LiHe⁴⁺ at a bond length of 0.3 in a magnetic field of 50: a lower bound from the local energy, built term by term

An electron moves around two fixed nuclei on the z axis: A, of charge 3, at z = −0.15, and B, of charge 2, at z = 0.15. Its distances are a from A, b from B and ρ from the axis. A magnetic field of strength 50 is parallel to z. In the symmetric gauge, and with spin left out, it adds 50²/8 times the squared distance from the axis. E is the lowest level with angular momentum 0 about the z axis. In atomic units, without the constant Coulomb energy between A and B,
  H = −∇²/2 + V, with V = −3/a − 2/b + 625ρ²/2.
A large variational calculation gives E ≈ 4.3599 (computed), and the continuum starts at 25. The task is to prove a lower bound without a basis set.

Use the prolate spheroidal coordinates λ = 10(a + b)/3 and μ = 10(a − b)/3, and let p = λ² − μ², so that λ ≥ 1, −1 ≤ μ ≤ 1 and V = 225(1 − μ²)(λ² − 1)/32 − 100λ/(3p) + 20μ/(3p). The lowest state is unique and has no nodes, so it is a function of λ and μ. With Δ = ∇²,
  |∇λ|² = 400(λ² − 1)/(9p), |∇μ|² = 400(1 − μ²)/(9p), ∇λ·∇μ = 0, Δλ = 800λ/(9p), Δμ = −800μ/(9p).

The local energy of φ = exp(−S) is
  W = Hφ/φ = V + ΔS/2 − |∇S|²/2.
For any state ψ of this form, integration by parts gives ⟨ψ|H − W|ψ⟩ = ∫|∇ψ − ψ∇φ/φ|²/2 ≥ 0, so E ≥ inf W (Barta's inequality). Here S must be finite inside the region. It may have cusps, but no kink across a surface, which would add a delta function to W. W is concave in the coefficients of S, so optimizing them is a convex problem with one constraint for each configuration, and only a few constraints are active. Adding a multiple of f to S changes W at the rate Δf/2 − ∇S·∇f. It can raise the best bound by at most its coefficient times the sum of these rates, weighted by the active constraints' Lagrange multipliers. Limits are for ε → 0⁺. Where W diverges, the constraint is that its leading coefficient is not negative, and the rates are those of that coefficient. The rates use the printed coefficients. Multipliers and optimized values are only computed. The multipliers add up to 1, apart from those where W diverges, and negligible ones are left out. “Proved” means that W ≥ the bound, with its denominators cleared, was verified rigorously for all configurations by Bernstein subdivision. Proved bounds are rounded down, and the gaps and their percentages come from the bounds and E as printed.

Start with S = αλ + βμ, for which
  W = −200α²(λ² − 1)/(9p) − 200β²(1 − μ²)/(9p) + 225(1 − μ²)(λ² − 1)/32 + 100(4α − 3)λ/(9p) + 20(3 − 20β)μ/(9p).
With β = 0.15 and α = 0.75, E ≥ −12.5 is proved, which leaves a gap of 17 to the computed E.
At the optimum, the active constraints are:
  (1) λ = 3, μ = 1 (on the axis, 0.30 from B): W = −200α²/9 + 50α/3 − 50β/9 − 35/3, multiplier 1
  (2) λ = 1, μ = ε − 1 (at A): εW → 200α/9 + 200β/9 − 20, multiplier 0.5
  (3) λ = 1 + ε, μ = 1 (at B): εW → 200α/9 − 200β/9 − 40/3, multiplier 0.25
Constraint (1) lies on μ = 1, where
  W = −200α²/9 + 20(3 − 20β)/(9(λ² − 1)) + 100(4α − 3)λ/(9(λ² − 1)).

Each new term comes from a scan of simple ones, with constants sized from the variational wave function. Every candidate in turn is added, with all the coefficients roughly optimized, and one is picked by how much of the gap it closes, with a penalty for a long Δf. The other candidates shown are sampled afterwards, favouring those that gain, but leaving out any that beat it or nearly tie. Pairs of the candidates shown are tried too, though some may be skipped. A pair is kept only if it looks clearly better than those tried that include the term picked and have no tiny coefficient. The search also tries dropping a term that it added earlier, or changing any constant in it. These tries are reported only when they are adopted.

Round 1. About 60 candidates are tried for a term γf, including these:
  f = λμ³, Δf = 800λ(3μ − 5μ³)/(9p).
  f = ln(3 − μ²), Δf = (800(3μ² − 1)/(3 − μ²) + 1600(μ⁴ − μ²)/(3 − μ²)²)/(9p).
  f = μ⁴, Δf = 1600(3μ² − 5μ⁴)/(9p).
  f = (1 − μ²)(λ² − 1), Δf = 1600/9.
  f = λ², Δf = 800(3λ² − 1)/(9p). It makes ε²W → −800γ²/9 at λ = 1/ε + 1, μ = 1, so γ = 0.
With all the coefficients optimized again:
  f | rates at (1), (2), (3) | weighted sum | best γ | bound
  λμ³ | −67, 44, −44 | −56 | no gain (meaning under about 1% of what is left to gain)
  ln(3 − μ²) | 5.6, 22, 22 | 22 | 0.24 | −9.7
  μ⁴ | −22, −89, −89 | −89 | −0.052 | −10.3
  (1 − μ²)(λ² − 1) | 89, 0, 0 | 89 | 0.16 | 0.7
Keep (1 − μ²)(λ² − 1), so that S = αλ + βμ + γ(1 − μ²)(λ² − 1).
With γ = 0.16, β = 0.15 and α = 0.75, E ≥ 0.6 is proved, which leaves a gap of 3.8.
At the optimum, the active constraints are:
  (1) λ = 1.92, μ = −0.74 (0.18 from A): multiplier 1
  (2) λ = 1 + ε, μ = 1 (at B): εW → 200α/9 − 200β/9 − 40/3, multiplier 0.39
  (3) λ = 1, μ = ε − 1 (at A): εW → 200α/9 + 200β/9 − 20, multiplier 0.15

Round 2. About 60 candidates are tried for a term δf, including these:
  f = ln(10 + λ² − μ²), Δf = (1600(λ² − μ² − λ⁴ + μ⁴)/(10 + λ² − μ²)² − 800(2 − 3λ² − 3μ²)/(10 + λ² − μ²))/(9p).
  f = μ³/λ, Δf = 800(3μ/λ − μ³/λ³ − 6μ³/λ)/(9p).
  f = λμ², Δf = 800(λ − 2λμ²)/(9p).
  f = ln(2 + λ²μ²), Δf = −800(λ²μ² − 2)/(9(2 + λ²μ²)²).
  f = ln(0.5 + λ²μ²), Δf = −1600(2λ²μ² − 1)/(9(1 + 2λ²μ²)²).
With all the coefficients optimized again:
  f | rates at (1), (2), (3) | weighted sum | best δ | bound
  ln(10 + λ² − μ²) | −2.1, 8.9, 8.9 | 2.7 | 0.91 | 2.5
  μ³/λ | −6.2, −89, 89 | −28 | −0.017 | 1.0
  λμ² | −9.7, −22, −22 | −22 | −0.039 | 1.1
  ln(2 + λ²μ²) | −14, 0, 0 | −14 | −0.067 | 1.4
  ln(0.5 + λ²μ²) | −32, 0, 0 | −32 | −0.020 | 1.3
Keep ln(10 + λ² − μ²), so that S = αλ + βμ + γ(1 − μ²)(λ² − 1) + δ ln(10 + λ² − μ²).
With δ = 0.9, γ = 0.163, β = 0.17 and α = 0.42, E ≥ 2.5 is proved, which leaves a gap of 1.9.
At the optimum, the active constraints are:
  (1) λ = 1.82, μ = −0.62 (0.18 from A): multiplier 0.88
  (2) λ = 1, μ = −0.46 (between A and B, 0.081 from A): multiplier 0.06
  (3) λ = 1, μ = 0.72 (between A and B, 0.042 from B): multiplier 0.05
  (4) λ = 4, μ = 1 (on the axis, 0.45 from B): multiplier 0.01
Constraint (2) lies on λ = 1, where
  W = 800γ/9 + 100(4α − 3)/(9(1 − μ²)) + 20(3 − 20β)μ/(9(1 − μ²)) + 800δ/(9(1 − μ²)(11 − μ²)) + 800δμ²/(9(1 − μ²)(11 − μ²)) − 400δ/(9(11 − μ²)) − 800δμ²/(9(11 − μ²)²) − 200(β − 2δμ/(11 − μ²))²/9.

Round 3. About 55 candidates are tried for a term ηf, including these:
  f = ln(1 + λ²), Δf = (800(3λ² − 1)/(1 + λ²) + 1600(λ² − λ⁴)/(1 + λ²)²)/(9p).
  f = (1 − μ²)(λ² − 1)/(10 + λ²), Δf = (1600(λ² − μ²)/(10 + λ²) − 800(1 − 8λ² − μ² + 7λ⁴ + 8λ²μ² − 7λ⁴μ²)/(10 + λ²)² + 3200(λ² − 2λ⁴ − λ²μ² + λ⁶ + 2λ⁴μ² − λ⁶μ²)/(10 + λ²)³)/(9p).
  f = 1/λ², Δf = 800(1/λ² − 3/λ⁴)/(9p).
  f = λ/(5 + λ), Δf = (800λ/(5 + λ) + 800(1 − 2λ²)/(5 + λ)² + 800(λ³ − λ)/(5 + λ)³)/(9p).
  f = 1/λ, Δf = −800/(9λ³p).
  f = (1 − μ²)(λ² − 1)/(1 + λ²), Δf = (1600(λ² − μ²)/(1 + λ²) − 800(1 − 8λ² − μ² + 7λ⁴ + 8λ²μ² − 7λ⁴μ²)/(1 + λ²)² + 3200(λ² − 2λ⁴ − λ²μ² + λ⁶ + 2λ⁴μ² − λ⁶μ²)/(1 + λ²)³)/(9p).
  f = λμ³.
With all the coefficients optimized again:
  f | rates at (1), (2), (3), (4) | weighted sum | best η | bound
  ln(1 + λ²) | −12, 56, 92, −12 | −2.7 | −0.079 | 2.63
  (1 − μ²)(λ² − 1)/(10 + λ²) | −2.3, 8.1, 8.1, 3.4 | −1.1 | −1.0 | 3.25
  1/λ² | 12.5, −113, −185, 1.13 | −5.0 | −0.0087 | 2.53
  λ/(5 + λ) | −1.5, 7.8, 13, −1.5 | −0.22 | −0.37 | 2.56
  1/λ | 8.5, −56, −92, 1.9 | −0.46 | no gain
  (1 − μ²)(λ² − 1)/(1 + λ²) | −10, 44, 44, 5.2 | −3.9 | −0.053 | 2.60
  λμ³ | −24, −57, 24, −55 | −24 | −0.013 | 2.71
Keep (1 − μ²)(λ² − 1)/(10 + λ²), so that S = αλ + βμ + γ(1 − μ²)(λ² − 1) + δ ln(10 + λ² − μ²) + η(1 − μ²)(λ² − 1)/(10 + λ²).
With η = −1, δ = 0.64, γ = 0.23, β = 0.16 and α = 0.51, E ≥ 3.19 is proved, which leaves a gap of 1.2.
The search went further, but those steps are left out, as each gained little or was not proved.

In all, S = 0.51λ + 0.16μ + 0.23(1 − μ²)(λ² − 1) + 0.64 ln(10 + λ² − μ²) − (1 − μ²)(λ² − 1)/(10 + λ²)
gives E ≥ 3.19. The gap is 6.9% of the first one, and 5.7% of the binding energy. Optimized, all the terms give 3.25, and leaving out one that was added earlier would give:
  without (1 − μ²)(λ² − 1): −3.2
  without ln(10 + λ² − μ²): 1.4